Delsarte–Yudin bounds for 256 particles on the sphere S¹⁶ with the Gaussian core exp(−3r²)

N = 256 classical particles lie on the unit sphere in ℝ¹⁷, and r is the chord between two. The energy E sums exp(−3r²) over all 32640 pairs, and E₀ is its minimum.

Bounds are rounded outwards (lower ones down, upper ones up). Gaps come from the printed bounds, and shares of the gap are rounded so that they add up.

With t = x·y = 1 − r²/2, a pair has f(t) = exp(6t − 6). The zonal polynomials of S¹⁶ are P₁ = t, P₂ = (17t² − 1)/16, P₃ = (19t³ − 3t)/16, P₄ = (133t⁴ − 38t² + 1)/96, P₅ = (161t⁵ − 70t³ + 5t)/96, … By the addition theorem, each structure factor S_k = 1 + (1/128) Σ_pairs P_k(t) is a sum of squares. For h = Σ c_k P_k,
E = 32768 c₀ − 128 h(1) + Σ_pairs (f − h) + 128 Σ_(k≥1) c_k S_k,
so E₀ ≥ 32768 c₀ − 128 h(1) if h ≤ f and c₁, c₂, … ≥ 0.

Where should h touch f? The uniform moments are ⟨t^j⟩ = 0, 1/17, 0, 3/323, 0, … If S₁ to S_m vanished, a particle's 255 partners would have Σ t^j = 256⟨t^j⟩ − 1 = −1, 239/17, −1, 445/323, −1, … up to j = m. Rule m, the Gauss or Radau quadrature for these sums, puts w partners at each root t of a polynomial. As f's derivatives are nonnegative, its Hermite interpolant there is an h ≤ f. Each has c_k ≥ 0, and proves E₀ ≥ 128 Σ w f. The last column is the rule's own 1 + Σ w P_(m+1)(t), which no real configuration can make negative. All entries are calculated from the unrounded t and w.
m | polynomial | t (w) | f(t) | lower bound | S_(m+1)
1 | 255t + 1 | −0.004 (255) | 0.002421 | 79.0 | −15
2 | (t + 1)(2159t − 111) | −1 (13.42), 0.051 (241.58) | 6.144×10⁻⁶, 0.003374 | 104.3 | −15
3 | 2023t² + 136t − 111 | −0.270 (111.5), 0.203 (143.5) | 0.0004898, 0.008381 | 160.92 | −0.75
4 | (t + 1)(2109t² + 50t − 111) | −1 (0.66), −0.242 (121.34), 0.218 (133) | 6.144×10⁻⁶, 0.0005818, 0.009161 | 164.99 | 0.50
At m = 5, 817t³ + 1292t² + 7t − 68 has a root outside (−1, 1). Rule 4 has S₆ = 2.4, S₇ = 0.27, S₈ = 1.4, S₉ = 0.36, S₁₀ = 1.7, and nothing negative up to k = 18, so by duality those degrees add nothing.

For an explicit h of degree 4, round the nodes to −1, −0.2, −0.2, 0.2, 0.2 (doubled where h is tangent). Calculated unrounded and shown to 7 decimals, f's divided differences are
order 0: 0.0000061, 0.0007466, 0.0007466, 0.0082297, 0.0082297
order 1: 0.0009256, 0.0044795, 0.0187079, 0.0493785
order 2: 0.0044425, 0.035571, 0.0766764
order 3: 0.0259404, 0.1027637
order 4: 0.0640194
h = 0.0000061 + 0.0009256(t + 1) + 0.0044425(t + 1)(t + 0.2) + 0.0259404(t + 1)(t + 0.2)² + 0.0640194(t + 1)(t + 0.2)²(t − 0.2)
= 0.0023456 + 0.0145974t + 0.0510022t² + 0.1027637t³ + 0.0640194t⁴
= 0.0059404 + 0.0308232 P₁ + 0.0652173 P₂ + 0.0865378 P₃ + 0.0462095 P₄.
Here f − h = (t + 1)(t + 0.2)²(t − 0.2)² f⁽⁵⁾(ξ)/120 ≥ 0, h(1) = 0.2347282 and E₀ ≥ 164.6.

The best of 43 numerical descents has, numerically, 256 inequivalent sites, with t from −0.989 to 0.394. Its verified energy gives 164.99 ≤ E₀ ≤ 170.40. Random positions average 221.38, so the correlation energy (the amount that the upper bound saves) is 50.98. Relative to the correlation energy, the gap is 179% at degree 1, 130% at 2, 19% at 3 and 11% at 4.

Of the remaining gap of 5.41, Σ (f − h) supplies 88.9% (all shares are uncertified, and from unrounded values). Here the trial's pairs are assigned to the relaxed optimum's nearest shell in t:
r | partners, relaxed | partners, trial | share of gap
1.251 | 133 | 134.17 | 52.2%
1.576 | 121 | 120.6 | 35.7%
2.000 | 0.66 | 0.23 | 1.0%
The S_k supply 11.1%. Forbidding P_k at degree 4 adds the last column to the relative gap. A 0 means zero within the solvers' tolerance.
k | c_k | relaxed S_k | trial S_k | share of gap | loss
1 | 0.0309 | 0 | 1.4×10⁻⁶ | under 0.1% | 306%
2 | 0.0667 | 0 | 0.00072 | 0.1% | 169%
3 | 0.0867 | 0 | 0.0055 | 1.1% | 119%
4 | 0.0449 | 0 | 0.092 | 9.9% | 8.0%